Ground-state bootstrap of two planar rotors with cosine coupling

The angles φⱼ have period 2π, and nⱼ = −i ∂/∂φⱼ has no cut-off. H = n₁² + n₂² + V, with
  V = −6 cos 2φ₁ − 4 cos(φ₁ + φ₂) − 6 cos 2φ₂ − 2 cos 3φ₁ − 2 cos 3φ₂.
Bound the ground energy E₀ on both sides.

Bounds, including derived ones, are rounded outwards (lower ones down, upper ones up). Gaps come from the printed numbers.

The ground state is invariant under (φ₁, φ₂) → (−φ₁, −φ₂) and (φ₁, φ₂) → (φ₂, φ₁). For an angle θ, write i[H, θ] = 2κm with [θ, m] = i, and V′ = i[m, V]. The stationarity of m sin tθ is the recursion 2κt⟨m cos tθ m⟩ = ⟨V′ sin tθ⟩ − ½κt³⟨cos tθ⟩. For instance, at t = 1:
  θ = 3φ₁: κ = 9, m = (1/3)n₁, V′ = (12 sin 2φ₁ + 4 sin(φ₁ + φ₂) + 6 sin 3φ₁)/3
    ⟨m cos θ m⟩ = (6 + 12⟨cos φ₁⟩ − 27⟨cos 3φ₁⟩ + 4⟨cos(2φ₁ − φ₂)⟩ − 12⟨cos 5φ₁⟩ − 4⟨cos(4φ₁ + φ₂)⟩ − 6⟨cos 6φ₁⟩)/108
  θ = 2φ₁: κ = 4, m = 0.5n₁, V′ = 6 sin 2φ₁ + 2 sin(φ₁ + φ₂) + 3 sin 3φ₁
    ⟨m cos θ m⟩ = (6 + 3⟨cos φ₁⟩ − 4⟨cos 2φ₁⟩ + 2⟨cos(φ₁ − φ₂)⟩ − 6⟨cos 4φ₁⟩ − 2⟨cos(3φ₁ + φ₂)⟩ − 3⟨cos 5φ₁⟩)/16
  θ = φ₁ + φ₂: κ = 2, m = 0.5n₁ + 0.5n₂, V′ = 6 sin 2φ₁ + 4 sin(φ₁ + φ₂) + 6 sin 2φ₂ + 3 sin 3φ₁ + 3 sin 3φ₂
    ⟨m cos θ m⟩ = 0.5 − 0.25⟨cos(φ₁ + φ₂)⟩ + 1.5⟨cos(φ₁ − φ₂)⟩ + 0.375⟨cos(2φ₁ − φ₂)⟩ + 0.375⟨cos(φ₁ − 2φ₂)⟩ − 0.75⟨cos(3φ₁ + φ₂)⟩ − 0.5⟨cos(2φ₁ + 2φ₂)⟩ − 0.75⟨cos(φ₁ + 3φ₂)⟩ − 0.375⟨cos(4φ₁ + φ₂)⟩ − 0.375⟨cos(φ₁ + 4φ₂)⟩

For a real periodic F, H is the local energy ε = (H exp F)/exp F plus a positive form in the operators ∂ⱼ − ∂ⱼF. Take
  F = 0.9 cos 2φ₁ + 0.24 cos(φ₁ + φ₂) + 0.9 cos 2φ₂ + 0.03 cos 3φ₁ + 0.03 cos 3φ₂
  ∂₁F = −1.8 sin 2φ₁ − 0.24 sin(φ₁ + φ₂) − 0.09 sin 3φ₁
  ∂₂F = −0.24 sin(φ₁ + φ₂) − 1.8 sin 2φ₂ − 0.09 sin 3φ₂
  ε = −3.3057 − 0.162 cos φ₁ − 0.162 cos φ₂ − 2.4 cos 2φ₁ − 3.52 cos(φ₁ + φ₂) − 0.864 cos(φ₁ − φ₂) − 2.4 cos 2φ₂ − 1.73 cos 3φ₁ − 0.0216 cos(2φ₁ − φ₂) − 0.0216 cos(φ₁ − 2φ₂) − 1.73 cos 3φ₂ + 1.62 cos 4φ₁ + 0.432 cos(3φ₁ + φ₂) + 0.0576 cos(2φ₁ + 2φ₂) + 0.432 cos(φ₁ + 3φ₂) + 1.62 cos 4φ₂ + 0.162 cos 5φ₁ + 0.0216 cos(4φ₁ + φ₂) + 0.0216 cos(φ₁ + 4φ₂) + 0.162 cos 5φ₂ + 0.00405 cos 6φ₁ + 0.00405 cos 6φ₂
A sum of squares proves ε ≥ −12.01, so E₀ ≥ −12.01.

At level L, an operator O combines products of up to L of V's exponentials, and of up to L − 1 with one nⱼ. Every state has ⟨O†O⟩ ≥ 0, and the ground state is stationary and has ⟨O†[H, O]⟩ ≥ 0 too. The least and greatest ⟨H⟩ that they allow bound E₀, by exactly checked semidefinite duals. The gap is from the lower bound to the best trial energy, relative to the zero-point energy, E₀ − min V ≈ 8.81.

L | operators | lower, from ⟨O†O⟩ alone | lower | upper | gap | seconds
1 | 13 | −12.03 | −11.88 | none | 0.078 | 0.07
2 | 79 | −11.1909529 | −11.19095153 | −2.08 | 8.9×10⁻⁸ | 1

Trial states give E₀ ≤ −11.178 (a product state) and E₀ ≤ −11.19095075 (all |nⱼ| ≤ 15).

The constraints bound other means too. The last two columns are uncertified.

mean of | certified at level 2, with ⟨H⟩ ≤ the trial energy | an optimum of ⟨O†O⟩ ≥ 0 at level 1 | product state
cos(φ₁ + φ₂) | [0.88741, 0.88742] | 0.88 | 0.88
cos 2φ₁ | [0.77811, 0.77812] | 0.77 | 0.78
cos 3φ₁ | [0.57284, 0.57285] | 0.65 | 0.57
n₁² | [1.99374, 1.99375] | 1.65 | 2.00
n₁n₂ | [0.11117, 0.11118] | 0.11 | 0 within 10⁻⁴

O = −sin 2φ₁ + sin 2φ₂ + 0.4 sin 3φ₁ − 0.4 sin 3φ₂ has zero mean, ⟨O[H, O]⟩ ≤ 1.542 and ⟨O²⟩ ≥ 0.202, so E₁ − E₀ ≤ 7.634 (diagonalization gives 3.949). Second-order perturbation theory gives −13.44, which is provably too low. The harmonic approximation min V + ½Σω, with min V ≈ −20 and ω ≈ 9.17, 10, gives −10.415, which is provably too high.